A Delsarte–Yudin test of the roots of A₉ as a ground state of −r on S⁸

N = 90 classical particles lie on the unit sphere in ℝ⁹, and r is the chord between two. The energy E sums −r over all 4005 pairs, and E₀ is its minimum. The candidate is the roots of A₉, normalized.

Bounds are rounded outwards (lower ones down, upper ones up). Unlike other decimals, differences from a bound (also as percentages) use its printed value, and shares of the slack are rounded so that they add up.

The Coxeter number is 10, so there are 9 × 10 roots. Each has its negative, 2 × 10 − 4 = 16 roots at 60°, as many at 120°, and the rest at 90°.

With t = x·y = 1 − r²/2, a pair has f(t) = −(2 − 2t)^(1/2). The zonal polynomials of S⁸ are P₁ = t, P₂ = (9t² − 1)/8, P₃ = (11t³ − 3t)/8, P₄ = (143t⁴ − 66t² + 3)/80, P₅ = (39t⁵ − 26t³ + 3t)/16, … Decimals are calculated from unrounded values, and then rounded.
t | partners n | f | P₂ | P₃ | P₄ | P₅
−1 | 1 | −2 | 1 | −1 | 1 | −1
−1/2 | 16 | −1.73205081 | 5/32 | 1/64 | −73/1280 | 17/512
0 | 56 | −1.41421356 | −1/8 | 0 | 3/80 | 0
1/2 | 16 | −1 | 5/32 | −1/64 | −73/1280 | −17/512
So E/N = ½ Σ n f = −62.4543862. The candidate's structure factors S_k = 1 + Σ n P_k are S₁ = 0, S₂ = 0, S₃ = 0, S₄ = 91/40, S₅ = 0, so it's a 3-design. Any configuration's S_k are sums of squares, and for h = Σ c_k P_k,
2E/N = 90c₀ − h(1) + Σ n (f − h) + Σ_(k≥1) c_k S_k.
A bound needs h ≤ f and c₁, c₂, … ≥ 0.

Interpolating f at its own −1, −1/2, −1/2, 0, 0, 1/2, 1/2 gives Newton coefficients −2, 0.535898385, 0.0829037687, 0.0337446737, 0.0186876046, 0.0191041484, 0.0231906972, and h = −1.39252904 + 0.736296932 P₁ + 0.186592905 P₂ + 0.0888948022 P₃ + 0.0465208142 P₄ + 0.0221087976 P₅ + 0.006715858 P₆. It proves E₀/N ≥ −62.5112, and misses the candidate by (c₄S₄ + c₆S₆)/2 ≈ 0.057.

In an ideal 4-design, the 89 partners would have Σt = −1, Σt² = 9, Σt³ = −1, Σt⁴ = 19/11. Radau quadrature puts them at −1 and the roots of 11t² − 1, that is at −1, −0.3015, 0.3015, with weights 1, 44, 44. Let h touch f nearby. The divided differences of f at −1, −1/3, −1/3, 1/3, 1/3 are
order 0: −2, −1.63299316, −1.63299316, −1.15470054, −1.15470054
order 1: 0.550510257, 0.612372436, 0.717438935, 0.866025404
order 2: 0.0927932677, 0.157599749, 0.222879703
order 3: 0.0486048612, 0.0979199304
order 4: 0.0369863019
Newton's products expand as
t + 1 = 1 + P₁
(t + 1)(t + 1/3) = 4/9 + (4/3) P₁ + (8/9) P₂
(t + 1)(t + 1/3)² = 8/27 + (104/99) P₁ + (40/27) P₂ + (8/11) P₃
(t + 1)(t + 1/3)²(t − 1/3) = 16/891 + (64/297) P₁ + (640/1053) P₂ + (32/33) P₃ + (80/143) P₄
So h = −1.39318267 + 0.733264379 P₁ + 0.17696991 P₂ + 0.0712144948 P₃ + 0.0206916374 P₄. The slack f − h = (t + 1)(t + 1/3)²(t − 1/3)² f⁽⁵⁾(ξ)/120 is nonnegative, like every derivative of f. Hence E₀/N ≥ (90c₀ − h(1))/2 ≈ (90 × (−1.39318267) − (−0.39104225))/2, and
−62.4977 ≤ E₀/N ≤ −62.4543.

These bounds differ by 0.0434, which is 8.8% of the 0.493 saved over random positions. Of the slack, 3.3% comes from t = −1/2, 20.3% from t = 0, 22.0% from t = 1/2 and 54.4% from S₄. The candidate is not a ground state: numerical descent reaches a verified E/N ≤ −62.4948, which is below the candidate's E/N by 0.0404, or 93% of the gap. So −62.4977 ≤ E₀/N ≤ −62.4948.

Lower degrees give −63.29 (degree 1, contacts at −0.011), −62.72 (degree 2, contacts at −1, 0.091) and −62.510 (degree 3, contacts at −0.37, 0.27).